An infinite flat honeycomb sheet of Br, with a cell of 7.5 bohr and model ions

The sheet has two axes of 7.5 bohr at 120°, and each cell holds Br at ±(1/3, 2/3, 0), given as two fractions of those axes and a height z in bohr. The atoms are clamped model ions, with Z = 7, r_c = 0.8 for Br. They repel as point charges, and attract an electron by −Z[erf(2r/r_c + 2) + erf(2r/r_c − 2)]/2r. Electrons, N = 14 per cell, move in all of three-dimensional space with kinetic energy p²/2 and repulsion 1/r (atomic units). Bound the ground-state energy per cell, e, in the limit of large periodic supercells. Then do the same for a second geometry (kagome sheet), with N = 21. That sheet has two axes of 9.5 bohr at 120°, and each cell holds Br at (1/2, 0, 0), (0, 1/2, 0), (1/2, 1/2, 0), given as two fractions of those axes and a height z in bohr.

Bounds are rounded outwards (lower ones down, upper ones up). Gaps, percentages and bounds on energy differences come from the printed numbers.

From below. Replace the repulsion by erf(r/s)/r with s = 1.3, which is smaller and has a positive Fourier transform. Its energy then lies above its tangent at any reference charge (Onsager). Neutralize each ion by Gaussian clouds ∝ exp(−r²/w²), with the charges 7 (w = 1.7). The electrons become independent, and a cloud of charge q adds q erf(r/√(w² + s²))/r to its ion's potential, which makes it short-ranged:

r | 0.4 | 0.8 | 2 | 4
Br | 2.3 | −0.85 | −0.65 | −0.014

The constants per cell are −N/(s√π) = −6.076 for the electrons' self-energy, −20.230 for the clouds', and 0.855 from the leftover repulsions Σqq′ erfc(d/√(w² + w′² + s²))/d between sites at distance d. They come from these pairs, at unrounded d:

pair | d | number per cell | energy
Br–Br | 4.330 | 3 | 0.851
Br–Br | 7.500 | 6 | 0.004
others | – | – | 0.0001

Neumann walls can only lower the levels, so cut space at a centred slab of thickness 10. Outside it the potential exceeds −0.0027, so nothing there lies below the Fermi level, −0.0766. Each screened ion's potential is negative from the walls on, so adding its mirror images lowers the potential inside and makes it periodic. Those bands are certified with 1826 cosine and plane waves, where a Schur complement for the others costs 0.010, and on 64 k-points, where concavity in k costs 0.034. With both allowances they sum to at least −5.332, and the occupied ones, with all but the farthest waves' part of that complement, are:

band | parity | near k = 0 | sampled range | electrons | energy
1 | even in z | −0.838 | −0.838 to −0.764 | 2 | −1.598
2 | even in z | −0.588 | −0.736 to −0.588 | 2 | −1.363
3 | even in z | −0.364 | −0.415 to −0.364 | 2 | −0.785
4 | even in z | −0.364 | −0.364 to −0.198 | 2 | −0.547
5 | odd in z | −0.287 | −0.287 to −0.216 | 2 | −0.498
6 | odd in z | −0.079 | −0.191 to −0.079 | 2 | −0.293
7 | even in z | −0.112 | −0.129 to −0.053 | 1.78 | −0.191
8 | even in z | −0.112 | −0.112 to 0.078 | 0.22 | −0.022
The energies total −5.297. Concavity, the farthest waves and rounding take off another 0.035.

From above. Take Bloch orbitals that vanish on the walls (1687 waves, periodic parts frozen around each of 16 k-points). Confining the electric field to the slab can only raise its energy (Thomson), which bounds the electrostatics by an Ewald sum over mirror images, whose cores only repel. The freezing damps exchange at separation r by no more than a factor 1 − (r/14)², and what lies beyond is negative and dropped.

trial state | kinetic | ions and Hartree ≤ | exchange ≤ | e ≤ | time
unpolarized | 8.995 | −30.379 | −4.671 | −26.05 | 10 s

The lower bound depends on the clouds as follows, each with its own s. The sums list the three constants in the order above, and gaps are relative to the trial state's exchange energy.

clouds | s | constants + bands | e ≥ | gap to −26.05, over 4.671 | time
points (w = 0) | 2.1 | −3.761 − 26.329 + 0.120 − 4.748 | −34.72 | 186% | 1 s
7 (w = 1.7) | 1.3 | −6.076 − 20.230 + 0.855 − 5.332 | −30.79 | 101% | 1 s

At fixed clouds, s trades two losses, measured here in the best trial state: the dropped repulsion erfc(r/s)/r, mirror images included, and the energy of the density's fluctuations about its mean.

s | dropped repulsion | fluctuations | constants + bands | e ≥
0.59 | 0.392 | 9.06 | −13.388 − 22.335 + 0.455 − 1.527 | −36.80
0.91 | 0.951 | 4.71 | −8.680 − 21.509 + 0.586 − 2.618 | −32.23
1.3 | 1.97 | 2.57 | −6.076 − 20.230 + 0.855 − 5.332 | −30.79
1.6 | 2.99 | 1.76 | −4.937 − 19.146 + 1.163 − 8.206 | −31.13
2 | 4.59 | 1.16 | −3.949 − 17.680 + 1.733 − 12.514 | −32.41

The walls can also be moved in. The spreads are the electrons' uncertified rms z.

slab | potential outside ≥ | e ≥ (Neumann) | spread | e ≤ (Dirichlet) | spread
6 | −0.23 | −31.38 | some at the floor | −25.58 | 1.07
8 | −0.029 | −30.83 | 1.22 | −25.99 | 1.18
10 | −0.0027 | −30.79 | 1.20 | −26.05 | 1.22

So −30.79 ≤ e ≤ −26.05, a gap of 0.339 per electron. Per cell it is 101% of the trial exchange energy and 18% of the upper bound's size. Narrowing the slab to 6 costs 0.59 below and 0.47 above, and there the proved floor outside, which is not sharp, limits the Fermi level. At s = 1.3 the two losses make up 41.6% and 54.2% of the gap, and the band sum's allowances 0.9%, which leaves 3.3% for the rest.

The second sheet. With s = 1.4 and the clouds 7 (w = 1.7), the pair terms include 0.975 from 6 Br–Br at 4.750 and 0.001 from 6 Br–Br at 8.227. In a slab of 10, the floor outside is −0.0056 and the bands fill to −0.158:

band | parity | near k = 0 | sampled range | electrons | energy
1 | even in z | −0.864 | −0.864 to −0.812 | 2 | −1.682
2 | even in z | −0.724 | −0.812 to −0.724 | 2 | −1.547
3 | even in z | −0.724 | −0.730 to −0.724 | 2 | −1.455
4 | even in z | −0.499 | −0.499 to −0.357 | 2 | −0.858
5 | even in z | −0.355 | −0.357 to −0.282 | 2 | −0.673
6 | even in z | −0.355 | −0.355 to −0.262 | 2 | −0.592
7 | odd in z | −0.313 | −0.313 to −0.264 | 2 | −0.581
8 | odd in z | −0.190 | −0.264 to −0.190 | 2 | −0.460
9 | even in z | −0.074 | −0.254 to −0.074 | 1.61 | −0.352
10 | even in z | −0.040 | −0.245 to −0.040 | 1.28 | −0.237
11 | odd in z | −0.190 | −0.196 to −0.190 | 2 | −0.386
12 | even in z | −0.040 | −0.158 to −0.040 | 0.11 | −0.018
The energies total −8.841. Concavity, the farthest waves and rounding take off another 0.057.

trial state | kinetic | ions and Hartree ≤ | exchange ≤ | e ≤ | time
unpolarized | 13.281 | −45.502 | −6.944 | −39.16 | 10 s

clouds | s | constants + bands | e ≥ | gap to −39.16, over 6.944 | time
points (w = 0) | 2.2 | −5.385 − 37.698 + 0.140 − 8.851 | −51.80 | 182% | 4 s
7 (w = 1.7) | 1.4 | −8.463 − 29.811 + 0.976 − 8.898 | −46.20 | 101% | 4 s

s | dropped repulsion | fluctuations | constants + bands | e ≥
0.63 | 0.650 | 12.4 | −18.806 − 33.370 + 0.426 − 2.268 | −54.02
0.98 | 1.60 | 6.30 | −12.090 − 31.945 + 0.599 − 4.143 | −47.58
1.4 | 3.28 | 3.40 | −8.463 − 29.811 + 0.976 − 8.898 | −46.20
1.8 | 5.37 | 2.13 | −6.582 − 27.615 + 1.571 − 14.688 | −47.32
2.1 | 7.18 | 1.59 | −5.642 − 25.981 + 2.199 − 19.461 | −48.89

slab | potential outside ≥ | e ≥ (Neumann) | spread | e ≤ (Dirichlet) | spread
6 | −0.38 | −47.90 | some at the floor | −38.40 | 1.07
8 | −0.054 | −46.26 | 1.20 | −39.07 | 1.19
10 | −0.0056 | −46.20 | 1.19 | −39.16 | 1.23

So −46.20 ≤ e ≤ −39.16, a gap of 0.335 per electron. Per atom (2 in the first cell and 3 in the second), the second energy minus the first lies between −2.38 and 2.35, though the upper bounds alone differ by −0.03.